Second-order perturbation theory made rigorous: a lower bound on the ¹D° energy of Hg⁷⁴⁺

In Hg⁷⁴⁺, N = 6 electrons move around a fixed nucleus of charge Z = 80. In atomic units their nonrelativistic Hamiltonian is H = Σ h_i + Σ 1/r_ij, with h = −½∇² − Z/r and the second sum over the 15 pairs. We bound E, the lowest energy with total spin S = 0, orbital angular momentum L = 2 and odd parity, in the continuum and not just in a basis set. H conserves those and the z components of S and L, so we fix them all. States and levels of H always mean those of this sector. Working is shown rounded, but the final bounds have been verified in interval arithmetic from the exact integrals. Bounds on E are rounded outwards, and the windows between them come from the printed numbers. Some other working uses unrounded values, so its last digits may not match, and a number printed as zero may only be small.

Shells and pairs
The levels of h are −Z²/2n², which is −3200 for the K shell (1s) and −800 for the L shell (2s and 2p). Call everything orthogonal to them external, or X. There h ≥ −Z²/18 = −355.6. The lowest occupation of the shells is K²L⁴, with a one-electron energy of −(3/2)Z² = −9600. Its only ¹D° term comes from the configuration 1s² 2s 2p³. Call it Φ. Here are the hydrogenic pair states ψ, with the mean number of pairs that Φ has in each. The last column is the squared norm of the part of ψ/r₁₂ in which both electrons are external.
pair | number | ⟨r₁₂⟩ | ⟨1/r₁₂⟩ | both external
1s² ¹S | 1 | 0.02734 | 50.00 | 1226
1s2s ¹S | 1/2 | 0.07713 | 18.55 | 233
1s2s ³S | 3/2 | 0.07827 | 15.03 | 6.32
1s2p ¹P° | 3/2 | 0.06385 | 20.79 | 121
1s2p ³P° | 9/2 | 0.06727 | 18.06 | 28.0
2s² ¹S | 0 | 0.1058 | 12.03 | –
2s2p ¹P° | 3/2 | 0.08408 | 15.31 | 82.1
2s2p ³P° | 3/2 | 0.1113 | 10.62 | 10.2
2p² ¹S | 0 | 0.08540 | 17.34 | –
2p² ³P | 3/2 | 0.09023 | 13.12 | 23.1
2p² ¹D | 3/2 | 0.08830 | 14.81 | 82.2
The pairs 2s² ¹S and 2p² ¹S have the same symmetry. The element between them is 0.02360 for r₁₂.

The upper bound
Summed over the pairs, the repulsion is 50.00 + (1/2)·18.55 + (3/2)·15.03 + (3/2)·20.79 + (9/2)·18.06 + (3/2)·15.31 + (3/2)·10.62 + (3/2)·13.12 + (3/2)·14.81 = 275.1, so the hydrogenic state has the energy −9324.9. With Z − q in place of Z in its orbitals, it has −(3/2)(Z² − q²) + 3.439(Z − q). That is least at q = 1.15, and gives E ≤ −9326.8. Hydrogenic orbitals with the separate charges 79.6 for 1s, 78.3 for 2s and 77.4 for 2p, made orthogonal in order of n, give E ≤ −9328.2.

Floors under the other states
Bazley's inequality says that 1/r₁₂ ≥ Π(Π r₁₂ Π)⁻¹Π for any projector Π on pair states. For each pair we may choose Π according to where the other electrons are, since that commutes with everything that acts on the pair. Take Π to project on the KK, KL or LL pair states, whichever makes the number of K electrons 2. The resulting Hamiltonian conserves the occupation of the shells. With two K electrons, each pair within the K and L shells keeps a repulsion of 1/⟨r₁₂⟩. The exception is 2s² ¹S with 2p² ¹S, whose 2 × 2 matrix has to be inverted. That gives them 10.07 and 12.48, with −2.783 between them. All other pairs keep nothing.

In K²L³X, the K and L electrons must have spin 1/2. Of such terms, 1s² 2s² 2p with 1s² 2p³ ²P° keeps the least repulsion, 36.57 + 12.96 + 3·12.78 + (1/2)·15.66 + (3/2)·14.87 + 10.07 + (1/2)·11.89 + (3/2)·8.982 = 147.5 in 1s² 2s² 2p, likewise 161.3 in 1s² 2p³, and −2.3 between them. The lower eigenvalue of that matrix is 147.1. In the same way, each other occupation that occurs in the sector has a floor under its energy.
occupation | one-electron energy ≥ | lowest term | repulsion kept | floor
K²L³X | −9155.6 | 1s² 2s² 2p with 1s² 2p³ ²P° | 147.1 | −9008.4
K²L²X² | −8711.1 | 1s² 2s² with 1s² 2p² ¹S | 97.3 | −8613.8
KL⁵ | −7200.0 | – | 0 | −7200.0
KL⁴X | −6755.6 | – | 0 | −6755.6
KL³X² | −6311.1 | – | 0 | −6311.1
L⁵X | −4355.6 | – | 0 | −4355.6
L⁴X² | −3911.1 | – | 0 | −3911.1
Of the remaining occupations that symmetry doesn't rule out, K²LX³ has the lowest floor, −8204.4.
Φ itself keeps a repulsion of 217.5, for an energy of −9382.5. So far, then, E ≥ −9382.5.

Treating Φ exactly
We needn't give up any repulsion in Φ. Let μ = ⟨Φ|H|Φ⟩ = −9324.9, and let R = (H − μ)Φ be the residual. Divide the states orthogonal to Φ into parts, such that H is at least the operator that equals μ + g_c on part c, and let w_c be the squared norm of R in that part. For a state aΦ + Σ χ_c, completing the square in each χ_c gives
⟨H − μ + x⟩ ≥ x|a|² + Σ [2 Re(a⟨χ_c|R⟩) + (x + g_c)|χ_c|²] ≥ [x − Σ w_c/(x + g_c)]|a|².
So E ≥ μ − x whenever every x + g_c is positive and x ≥ Σ w_c/(x + g_c). This is the Feshbach–Schur, or Löwdin, bound. Each gap g_c is a floor less μ.

Since Φ is an eigenstate of Σ h_i, R is just the part of (Σ 1/r_ij)Φ that is orthogonal to Φ. Its weight in KL³X² is (1/2)·233 + (3/2)·6.32 + (3/2)·121 + (9/2)·28.0 = 433. Its weight in K²L³X can be estimated from the spherical mean Y(r) of the potential that an outer electron feels from the others. The external part of Y times its orbital has a squared norm of ⟨Y²⟩ less the part within K and L, which is 6288 − 5522 = 766 for 2s and 7262 − 6541 = 721 for 2p. That adds up to 2928 over the outer electrons, and with exchange and the other moves it is 2456. Its whole squared norm is the variance σ² = 5206, and the lowest gap is g = 316.5. Temple's inequality would give x = σ²/g = 16.4. Our inequality with a single part needs x(x + 316.5) = 5206, or x = 15.7. But not all of R lies at the lowest floor. With one part for each occupation, x = 8.7:
part | weight w | gap g | w/(x + g)
K²L³X | 2456 | 316.5 | 7.6
K²L²X² | 296 | 711.1 | 0.4
KL⁵ | 169 | 2125 | 0.1
KL⁴X | 585 | 2569 | 0.2
KL³X² | 433 | 3014 | 0.1
L⁵X | 40.0 | 4969 | 0.0
L⁴X² | 1226 | 5414 | 0.2

Step 1
We can divide a part further by the hydrogenic shell n of its external electrons, counting the continuum as n = ∞. Beyond shell n, each has h ≥ −Z²/2(n + 1)². At each step we try separating the next shell wherever we can, as far as n = 4 for one external electron and n = 3 for two.

Fixing the angular momentum l of a lone external electron fixes the parity of the others and limits their L, which can rule out their lowest term. In each part of K²L³X that isn't yet divided by l, we try separating the l with the most weight among those that would raise the floor.

The Hamiltonian H′ behind the floors discards D = H − H′ ≥ 0, whose mean in Φ is Δ = 275.1 − 217.5 = 57.6. With P = |Φ⟩⟨Φ|, our bound amounts to dropping (1 − P)D(1 − P). If we drop (1 − τP)D(1 − τP) instead, R is multiplied by τ, and Φ loses (1 − τ)²Δ. Writing s = Σ w_c/(x + g_c), the condition becomes x ≥ (1 − τ)²Δ + τ²s, which at the best τ is x ≥ sΔ/(s + Δ).

Of the seven divisions that we try, we list the best two.
try | x falls by
separate n = 3 in K²L³X | 1.6
separate n = 3 in K²L²X² | 0.1
use the discarded repulsion | 1.1
So we separate n = 3 in K²L³X. Then x = 7.1, with:
part | weight w | gap g | w/(x + g)
K²L³X with n = 3 for X | 833 | 316.5 | 2.6
K²L³X with n ≥ 4 for X | 1623 | 472.0 | 3.4

Step 2
The floors don't need any repulsion in Φ. So where Π would put a pair's electron back in the L shell to make K²L⁴, we can instead project on pairs with that electron in shell n = 3. The largest eigenvalue of r₁₂ is under 13.62/Z with a K partner and 16.81/Z with an L partner, so that shell's floor in K²L³X rises by 80(2/13.62 + 3/16.81) = 26.0. But Φ then keeps only its KK repulsion, so Δ grows to 238.5.

Of the eight divisions that we try, we list the best one.
try | x falls by
separate n = 4 in K²L³X | 0.4
let the n = 3 electron of K²L³X feel the repulsion | 0.2
use the discarded repulsion | 0.8
So we use the discarded repulsion. Then x = 6.3, with s = 7.1.

Step 3
Of the eight divisions that we try, we list the best three.
try | x falls by
separate l = 1 in K²L³X with n = 3 for X | 0.0
separate n = 4 in K²L³X | 0.3
separate n = 3 in K²L²X² | 0.1
let the n = 3 electron of K²L³X feel the repulsion | −0.4
So we separate n = 4 in K²L³X. Then x = 6.0, with:
part | weight w | gap g | w/(x + g)
K²L³X with n = 4 for X | 235 | 472.0 | 0.5
K²L³X with n ≥ 5 for X | 1388 | 544.0 | 2.5

Step 4
Of the eight divisions that we try, we list the best three.
try | x falls by
separate l = 1 in K²L³X with n = 3 for X | 0.0
separate l = 1 in K²L³X with n ≥ 5 for X | 0.0
separate n = 3 in K²L²X² | 0.1
let the n = 3 electron of K²L³X feel the repulsion | −0.3
We keep a try only if it lowers x by at least 0.2, before rounding. Here none does, so we stop.

The proof
Take x = 6.1. The lowest gap of any state is 316.5, so every x + g_c is positive, and Σ w_c/(x + g_c) = 833.17/322.58 + 234.80/478.14 + 1388.4/550.14 + 296.36/717.20 + 168.58/2131.0 + 584.93/2575.5 + 433.34/3019.9 + 40.001/4975.5 + 1226.1/5419.9 = 6.69. With Δ = 57.55, that makes sΔ/(s + Δ) = 6.00 ≤ x. So E ≥ μ − 6.1, with μ ≥ −9325.0.

Result
−9331.1 ≤ E ≤ −9328.2. The window of 2.9 is 1.1% of the hydrogenic state's repulsion, where Bazley's inequality alone left 54.3. For comparison, we try the hydrogenic states of eight other terms, each at its best q. Five come out below our window, and the highest of those is 1s² 2s 2p³ ³D°. It has a repulsion of 3.380Z, so with q = 1.13 its energy is at most −9331.5. That proves that the lowest ¹D° state lies at least 0.4 above the lowest ³D° state.